From DQ towards DQG, one inequality at a time: triplet H₂AlCH with Al–C at 3.2 Å, (4e, 5o)

The model geometry, chosen for the triplet, is planar C2v, with these bond lengths in Å: Al–C 1.90; C–H1 1.09; Al–H2, Al–H3 1.59. Angles: Al–C–H1 180°, H2–Al–C 119°. From there Al–C is set to 3.2 Å, the pieces moving rigidly. H is the Coulomb Hamiltonian of 4 electrons in the 5 natural orbitals of a ³A₂ CASSCF/cc-pVDZ solution, with 9 inner orbitals (6 a₁, 1 b₁, 2 b₂) kept full. This finite model is defined by its integrals in double precision, and its lower bounds say nothing about the continuum.

Orbitals (C2v labels; main atomic weights; outer means beyond the valence shells):
1 (a₁): σ(Al–C); C 2p 34%, C 2s 29%, Al 3p 24%
2 (b₂): C 2p
3 (b₁): C 2pπ
4 (a₁): σ*(Al–C); Al 3p 38%, Al 3s 20%, C 2s 18%
5 (b₁): partly outer

The determinant Φ with occupations |21100⟩ and unpaired spins up lies at −281.2627 hartree. E is H's lowest triplet eigenvalue, in millihartree (mEh) from there, and −E will be called the correlation energy. Starting from the DQ lower bound, how much does each short violated inequality of type G buy?

Energy bounds are rounded outwards (lower ones down, upper ones up). The gaps and percentages that follow come from the printed numbers.

⟨H⟩ is linear in the one- and two-electron density matrices (the moments), so its minimum under conditions that every state obeys is a lower bound, here certified in interval arithmetic. The minimizing moments are called the optimum. With annihilators a, occupations n = a†a and their total N, ⟨B†B⟩ ≥ 0 for any linear combination B of monomials aa (D), a†a† (Q) or a†a (G). With S_z = S = 1, the sum rules are ⟨X(N↑ − 3)⟩ = ⟨X(N↓ − 1)⟩ = ⟨XS₊⟩ = 0 for X = 1 or a†a.

Full CI (12 ³A₂ functions) gives a state Ψ with the leading weights |21100⟩ 0.788, |11110⟩ 0.130, |01120⟩ 0.074, |11011⟩ 0.0064, |01021⟩ 0.00088, |21001⟩ 0.00047 and occupations 1.714, 1.000, 0.992, 0.285, 0.008. Ψ proves E ≤ −72.1591 and is numerically exact, so a lower bound's gap to that is its own slack. DQ gives E ≥ −87.99, a gap of 22% of the correlation energy, and DQG gives E ≥ −72.2064 (0.066%, in 0.08 s). Each step below finds a few monomials that expose a violation in the last optimum, imposes the condition on all their combinations (a small block of its matrix), and minimizes again. Progress is given as a share of the way from DQ to DQG. Moments are uncertified, and those of the DQ optimum include the occupations 1.731, 0.940, 0.972, 0.298, 0.058.

Step 1. The optimum violates G on orbitals 2 [C 2p] and 4 [σ*(Al–C)]. For B = a†₄↑a₂↓, B†B = n₂↓(1−n₄↑) = n₂↓ − n₂↓n₄↑ has the rounded mean 0.000 in Ψ, but −0.034 in that optimum. Then E ≥ −87.15, up by 0.84, and 5.3% of the way.

Step 2. The optimum violates G on orbitals 1 [σ(Al–C)], 3 [C 2pπ], 4 [σ*(Al–C)] and 5 [partly outer]. Take B₁ = a†₄↓a₁↓, B₂ = a†₁↑a₄↑ and B₃ = a†₃↑a₅↑.
rounded mean of | Ψ | after step 1
B₁†B₁ = n₁↓(1−n₄↓) = n₁↓ − n₁↓n₄↓ | 0.821 | 0.827
B₂†B₂ = (1−n₁↑)n₄↑ = n₄↑ − n₁↑n₄↑ | 0.107 | 0.090
B₃†B₃ = (1−n₃↑)n₅↑ = n₅↑ − n₃↑n₅↑ | 0.007 | 0.056
B₁†B₂ = a†₁↓a₄↓a†₁↑a₄↑ = a†₁↑a†₁↓a₄↓a₄↑ | −0.240 | −0.241
B₁†B₃ = a†₁↓a₄↓a†₃↑a₅↑ = a†₁↓a†₃↑a₅↑a₄↓ | 0.065 | 0.166
B₂†B₃ = a†₄↑a₁↑a†₃↑a₅↑ = −a†₃↑a†₄↑a₅↑a₁↑ | −0.014 | 0.015
For B = B₁ + 2B₂ − 2B₃, the last column gives ⟨B†B⟩ = 0.827 + 4×0.090 + 4×0.056 − 4×0.241 − 4×0.166 − 8×0.015 = −0.337, against 0.169 in Ψ. Then E ≥ −84.34, up by 2.81, and 23% of the way.

Step 3. The optimum violates G on orbitals 1 [σ(Al–C)] and 2 [C 2p]. Take B₁ = a†₂↑a₁↓ and B₂ = a†₁↑a₂↓.
rounded mean of | Ψ | after step 2
B₁†B₁ = n₁↓(1−n₂↑) = n₁↓ − n₁↓n₂↑ | 0.000 | 0.059
B₂†B₂ = (1−n₁↑)n₂↓ = n₂↓ − n₁↑n₂↓ | 0.000 | −0.005
B₁†B₂ = a†₁↓a₂↑a†₁↑a₂↓ = −a†₁↑a†₁↓a₂↓a₂↑ | 0.000 | 0.037
The last column's −0.005 for B₂ is already impossible, and the cross term makes it worse. For B = B₁ − 2B₂, ⟨B†B⟩ = 0.059 − 4×0.005 − 4×0.037 = −0.109, against 0.000 in Ψ. Then E ≥ −83.84, up by 0.50, and 26% of the way.

Step 4. The optimum violates G on orbitals 1 [σ(Al–C)] and 4 [σ*(Al–C)]. Take B₁ = a†₄↑a₁↓ and B₂ = a†₁↑a₁↓.
rounded mean of | Ψ | after step 3
B₁†B₁ = n₁↓(1−n₄↑) = n₁↓ − n₁↓n₄↑ | 0.789 | 0.760
B₂†B₂ = (1−n₁↑)n₁↓ = n₁↓ − n₁↑n₁↓ | 0.032 | 0.015
B₁†B₂ = −n₁↓a†₁↑a₄↑ | 0.157 | 0.163
In the last column the cross term's size exceeds the Cauchy–Schwarz limit √(0.760×0.015) = 0.107. For B = B₁ − 4B₂, ⟨B†B⟩ = 0.760 + 16×0.015 − 8×0.163 = −0.304, against 0.045 in Ψ. Then E ≥ −82.80, up by 1.04, and 33% of the way.

Step 5. The optimum violates G on orbitals 1 [σ(Al–C)], 3 [C 2pπ], 4 [σ*(Al–C)] and 5 [partly outer]. Take B₁ = a†₄↑a₁↓, B₂ = a†₁↑a₁↓ and B₃ = a†₃↑a₅↓.
rounded mean of | Ψ | after step 4
B₁†B₁ = n₁↓(1−n₄↑) = n₁↓ − n₁↓n₄↑ | 0.789 | 0.783
B₂†B₂ = (1−n₁↑)n₁↓ = n₁↓ − n₁↑n₁↓ | 0.032 | 0.031
B₃†B₃ = (1−n₃↑)n₅↓ = n₅↓ − n₃↑n₅↓ | 0.001 | 0.000
B₁†B₂ = −n₁↓a†₁↑a₄↑ | 0.157 | 0.156
B₁†B₃ = a†₁↓a₄↑a†₃↑a₅↓ = a†₁↓a†₃↑a₅↓a₄↑ | −0.021 | −0.042
B₂†B₃ = a†₁↓a₁↑a†₃↑a₅↓ = a†₁↓a†₃↑a₅↓a₁↑ | −0.004 | 0.010
For B = B₁ − 3B₂ + 3B₃, the last column gives ⟨B†B⟩ = 0.783 + 9×0.031 + 9×0.000 − 6×0.156 − 6×0.042 − 18×0.010 = −0.306, against 0.090 in Ψ. Then E ≥ −82.50, up by 0.30, and 35% of the way.

Step 6. The optimum violates G on orbitals 1 [σ(Al–C)], 3 [C 2pπ], 4 [σ*(Al–C)] and 5 [partly outer]. Take B₁ = a†₄↑a₁↑, B₂ = a†₁↓a₄↓ and B₃ = a†₃↑a₅↑.
rounded mean of | Ψ | after step 5
B₁†B₁ = n₁↑(1−n₄↑) = n₁↑ − n₁↑n₄↑ | 0.827 | 0.811
B₂†B₂ = (1−n₁↓)n₄↓ = n₄↓ − n₁↓n₄↓ | 0.113 | 0.092
B₃†B₃ = (1−n₃↑)n₅↑ = n₅↑ − n₃↑n₅↑ | 0.007 | 0.043
B₁†B₂ = a†₁↑a₄↑a†₁↓a₄↓ = a†₁↑a†₁↓a₄↓a₄↑ | −0.240 | −0.228
B₁†B₃ = a†₁↑a₄↑a†₃↑a₅↑ = a†₁↑a†₃↑a₅↑a₄↑ | 0.027 | 0.170
B₂†B₃ = a†₄↓a₁↓a†₃↑a₅↑ = −a†₃↑a†₄↓a₅↑a₁↓ | −0.014 | −0.010
For B = B₁ + 2B₂ − 2B₃, the last column gives ⟨B†B⟩ = 0.811 + 4×0.092 + 4×0.043 − 4×0.228 − 4×0.170 + 8×0.010 = −0.161, against 0.351 in Ψ. Then E ≥ −82.10, up by 0.40, and 37% of the way.

Step 7. The optimum violates G on orbitals 1 [σ(Al–C)] and 3 [C 2pπ]. Take B₁ = a†₁↑a₁↓ and B₂ = a†₃↑a₃↓.
rounded mean of | Ψ | after step 6
B₁†B₁ = (1−n₁↑)n₁↓ = n₁↓ − n₁↑n₁↓ | 0.032 | 0.033
B₂†B₂ = (1−n₃↑)n₃↓ = n₃↓ − n₃↑n₃↓ | 0.031 | 0.024
B₁†B₂ = a†₁↓a₁↑a†₃↑a₃↓ = a†₁↓a†₃↑a₃↓a₁↑ | −0.031 | −0.037
In the last column the cross term's size exceeds the Cauchy–Schwarz limit √(0.033×0.024) = 0.028. For B = B₁ + B₂, ⟨B†B⟩ = 0.033 + 0.024 − 2×0.037 = −0.017, against 0.001 in Ψ. Then E ≥ −82.01, up by 0.09, and 38% of the way.

Step 8. The optimum violates G on orbitals 1 [σ(Al–C)], 3 [C 2pπ] and 4 [σ*(Al–C)]. Take B₁ = a†₃↓a₄↓, B₂ = a†₃↑a₄↑ and B₃ = a†₃↑a₁↑.
rounded mean of | Ψ | after step 7
B₁†B₁ = (1−n₃↓)n₄↓ = n₄↓ − n₃↓n₄↓ | 0.113 | 0.092
B₂†B₂ = (1−n₃↑)n₄↑ = n₄↑ − n₃↑n₄↑ | 0.033 | 0.038
B₃†B₃ = n₁↑(1−n₃↑) = n₁↑ − n₁↑n₃↑ | 0.036 | 0.011
B₁†B₂ = a†₄↓a₃↓a†₃↑a₄↑ = −a†₃↑a†₄↓a₄↑a₃↓ | 0.032 | 0.023
B₁†B₃ = a†₄↓a₃↓a†₃↑a₁↑ = a†₃↑a†₄↓a₃↓a₁↑ | 0.047 | 0.032
B₂†B₃ = (1 − n₃↑)a†₄↑a₁↑ | −0.003 | −0.011
For B = B₁ − B₂ − 2B₃, the last column gives ⟨B†B⟩ = 0.092 + 0.038 + 4×0.011 − 2×0.023 − 4×0.032 − 4×0.011 = −0.044, against 0.026 in Ψ. Then E ≥ −81.99, up by 0.02, and 38% of the way.

Step 9. The optimum violates G on orbitals 2 [C 2p] and 4 [σ*(Al–C)]. For B = a†₂↑a₄↓, B†B = (1−n₂↑)n₄↓ = n₄↓ − n₂↑n₄↓ has the rounded mean 0.000 in Ψ, but −0.010 in that optimum. Then E ≥ −81.91, up by 0.08, and 39% of the way.

Step 10. The optimum violates G on orbitals 1 [σ(Al–C)], 2 [C 2p] and 4 [σ*(Al–C)]. Take B₁ = a†₂↑a₁↓ and B₂ = a†₂↑a₄↓.
rounded mean of | Ψ | after step 9
B₁†B₁ = n₁↓(1−n₂↑) = n₁↓ − n₁↓n₂↑ | 0.000 | 0.013
B₂†B₂ = (1−n₂↑)n₄↓ = n₄↓ − n₂↑n₄↓ | 0.000 | 0.000
B₁†B₂ = (1 − n₂↑)a†₁↓a₄↓ | 0.000 | −0.015
In the last column B₂ has a mean square of about zero, which by Cauchy–Schwarz leaves no room for such a cross term. For B = B₁ + B₂, ⟨B†B⟩ = 0.013 + 0.000 − 2×0.015 = −0.017, against 0.000 in Ψ. Then E ≥ −81.85, up by 0.06, and 39% of the way.

Some later steps, taken in the same way:
step | type | the block's lowest eigenvalue | E ≥ | of the way | gap over −E
15 | G | −0.0053 | −81.06 | 44% | 12%
20 | G | −0.0043 | −79.69 | 53% | 10%
30 | G | −0.0027 | −79.20 | 56% | 9.8%
40 | G | −0.00028 | −78.95 | 57% | 9.4%

At step 10, withdrawing the block of step 1, 2, 3, 4, 5, 6, 7, 8, 9 or 10 would cost 0.24, 3.48, 0.11, under 0.01, 0.41, 0.43, 0.15, 0.16, under 0.01 or 0.06 mEh. After step 40, the whole matrix still has an eigenvalue of −0.056 in G.